A one-dimensional cluster ABCD with contact forces

The real line holds one particle A of mass 5, one particle B of mass 1, one particle C of mass 1 and one particle D of mass 1. H = Σpᵢ²/2mᵢ + Σgᵢⱼδ(xᵢ − xⱼ) over six pairs (ħ = 1), where g(AB) = −1, g(AC) = −2, g(AD) = −3, g(BC) = −2, g(BD) = −3 and g(CD) = −1. Is ABCD stable, and where is the bottom E of its spectrum?

Decimal bounds, including those on the margin of stability, are rounded outwards (lower ones down, upper ones up). Percentages come from the printed bounds.

A pair of reduced mass μ has the cusp exp(−κ|x|), with κ = −μg: κ(AB) = 1 × 5/6 = 5/6, κ(AC) = 2 × 5/6 = 5/3, κ(AD) = 3 × 5/6 = 5/2, κ(BC) = 2 × 1/2 = 1, κ(BD) = 3 × 1/2 = 3/2 and κ(CD) = 1 × 1/2 = 1/2. So AB is bound at −½ × 5/6 × 1 = −5/12, AC is bound at −½ × 5/3 × 2 = −5/3, AD is bound at −½ × 5/2 × 3 = −15/4, BC is bound at −½ × 1 × 2 = −1, BD is bound at −½ × 3/2 × 3 = −9/4 and CD is bound at −½ × 1/2 × 1 = −1/4.

Hall–Post: the internal kinetic energy is the sum of the pairs' relative ones with weights (mᵢ + mⱼ)/8, and each weight divides that pair's energy. That gives E ≥ −(5/12)/(3/4) − (5/3)/(3/4) − (15/4)/(3/4) − 1/(1/4) − (9/4)/(1/4) − (1/4)/(1/4) = −196/9 ≥ −21.7778.

Barta: E is at least the least Hψ/ψ of any positive ψ. The product ψ of the six cusps cancels every δ, and decays in each gap at the rate a = Σκ of the pairs spanning it. With vᵢ = −∂ᵢ ln ψ/mᵢ, the twelve orderings up to reflection have
ordering | a | v | Hψ/ψ = −Σ½mv² | probability, rounded to sum to 1
ABCD | 5, 20/3, 9/2 | −1, −5/3, 13/6, 9/2 | −589/36 | 0.0433
ABDC | 5, 20/3, 19/6 | −1, −5/3, 7/2, 19/6 | −541/36 | 0.0616
ACBD | 5, 29/6, 9/2 | −1, 1/6, 1/3, 9/2 | −457/36 | 0.0598
ACDB | 5, 29/6, 10/3 | −1, 1/6, 3/2, 10/3 | −331/36 | 0.0807
ADBC | 5, 9/2, 19/6 | −1, 1/2, 4/3, 19/6 | −307/36 | 0.0912
ADCB | 5, 9/2, 10/3 | −1, 1/2, 7/6, 10/3 | −319/36 | 0.0866
BACD | 10/3, 20/3, 9/2 | −10/3, −2/3, 13/6, 9/2 | −689/36 | 0.0650
BADC | 10/3, 20/3, 19/6 | −10/3, −2/3, 7/2, 19/6 | −641/36 | 0.0924
BCAD | 10/3, 9/2, 9/2 | −10/3, −7/6, 0, 9/2 | −589/36 | 0.0963
BDAC | 10/3, 29/6, 19/6 | −10/3, −3/2, 1/3, 19/6 | −431/36 | 0.1274
CABD | 19/6, 29/6, 9/2 | −19/6, −1/3, 1/3, 9/2 | −557/36 | 0.0944
CBAD | 19/6, 9/2, 9/2 | −19/6, −4/3, 0, 9/2 | −577/36 | 0.1013
The least value, in BACD, proves E ≥ −689/36 ≥ −19.1389. The probabilities go as 1/Πa, and averaging with their unrounded values gives E ≤ −13.7542.

The v need not be a gradient. Squaring ∂ᵢ + mᵢvᵢ proves E ≥ −max Σ½mv² whenever the separation speeds of two neighbours, before and after their exchange, add up to at least −2g: 2 for AB, 4 for AC, 6 for AD, 4 for BC, 6 for BD and 2 for CD. The optimum rounds to this, with v reversed and negated in mirror images.
ordering | v | Σ½mv²
ABCD | −1.02, −1.19, 2.1, 4.15 | 14.1253
ABDC | −1.05, −1.25, 3.28, 3.23 | 14.13315
ACBD | −1.15, 0.26, 0.97, 4.53 | 14.07095
ACDB | −1.24, 0.28, 1.73, 4.17 | 14.0741
ADBC | −1.33, 0.73, 2.2, 3.73 | 14.06515
ADCB | −1.32, 1, 1.55, 4.02 | 14.13745
BACD | −2.77, −0.6, 1.87, 3.9 | 14.0899
BADC | −2.84, −0.64, 3.02, 2.99 | 14.08705
BCAD | −3.37, −1.36, 0.17, 3.85 | 14.08675
BDAC | −3.81, −1.82, 0.52, 3 | 14.09025
CABD | −2.94, −0.35, 0.32, 4.33 | 14.0537
CBAD | −3.23, −1.24, 0.09, 4.03 | 14.12595
In BDAC, for instance, BD has 1.99 + 4.01 = 6 with DBAC, DA has 2.34 + 3.66 = 6 with BADC and AC has 2.48 + 1.52 = 4 with BDCA. Hence E ≥ −14.13745.

For an upper bound, let the rate in a gap depend freely on the two groups that it separates: a = 5.5 for A–BCD, 3.4 for B–ACD, 3.2 for C–ABD, 4.2 for D–ABC, 6.4 for AB–CD, 5.1 for AC–BD and 4.8 for AD–BC.
ordering | probability, rounded to sum to 1 | v | Σ½mv² | contacts Σga
ABCD | 0.0465 | −1.1, −0.9, 2.2, 4.2 | 14.67 | −5.5 − 12.8 − 4.2 = −22.5
ABDC | 0.0610 | −1.1, −0.9, 3.2, 3.2 | 13.67 | −5.5 − 19.2 − 3.2 = −27.9
ACBD | 0.0583 | −1.1, 0.4, 0.9, 4.2 | 12.33 | −11 − 10.2 − 12.6 = −33.8
ACDB | 0.0720 | −1.1, 0.4, 1.7, 3.4 | 10.33 | −11 − 5.1 − 10.2 = −26.3
ADBC | 0.0813 | −1.1, 0.7, 1.6, 3.2 | 9.670 | −16.5 − 14.4 − 6.4 = −37.3
ADCB | 0.0765 | −1.1, 0.7, 1.4, 3.4 | 10.03 | −16.5 − 4.8 − 6.8 = −28.1
BACD | 0.0751 | −3.4, −0.6, 2.2, 4.2 | 17.92 | −3.4 − 12.8 − 4.2 = −20.4
BADC | 0.0986 | −3.4, −0.6, 3.2, 3.2 | 16.92 | −3.4 − 19.2 − 3.2 = −25.8
BCAD | 0.1002 | −3.4, −1.4, 0.12, 4.2 | 15.62 | −6.8 − 9.6 − 12.6 = −29
BDAC | 0.1238 | −3.4, −1.7, 0.38, 3.2 | 12.71 | −10.2 − 15.3 − 6.4 = −31.9
CABD | 0.1002 | −3.2, −0.38, 0.9, 4.2 | 14.71 | −6.4 − 5.1 − 12.6 = −24.1
CBAD | 0.1065 | −3.2, −1.6, 0.12, 4.2 | 15.26 | −6.4 − 4.8 − 12.6 = −23.8
The unrounded entries give E ≤ −13.8923, and sums of 3, 8 and 24 such functions give −13.9181, −13.9599 and −13.9767 (1.3 s).

Against E ≤ −13.9767, relative gaps are 56% for Hall–Post, 37% for Barta and 0.83% for the unrounded v, whose bound is −14.0931 (30 ms). Uncertified, the optimum's multipliers (and the trial state) give probability 0.122 (0.125) to BDAC, 0.111 (0.108) to CBAD and 0.114 (0.106) to BADC, the trial state's three likeliest orderings, while ⟨δ⟩ is 2.12 (2.18) for AB, 2.36 (2.37) for AC, 3.09 (3.05) for AD, 1.82 (1.80) for BC, 2.22 (2.17) for BD and 1.78 (1.76) for CD.

The same bound on the fragments gives thresholds of at least −8.1762 for C + ABD, at least −6.6557 for B + ACD, −19/4 for AD + BC, at least −4.3004 for A + BCD, at least −4.0598 for D + ABC, −47/12 for AC + BD and −2/3 for AB + CD. So ABCD is stable, by at least 5.8005, or about 42% of |E|.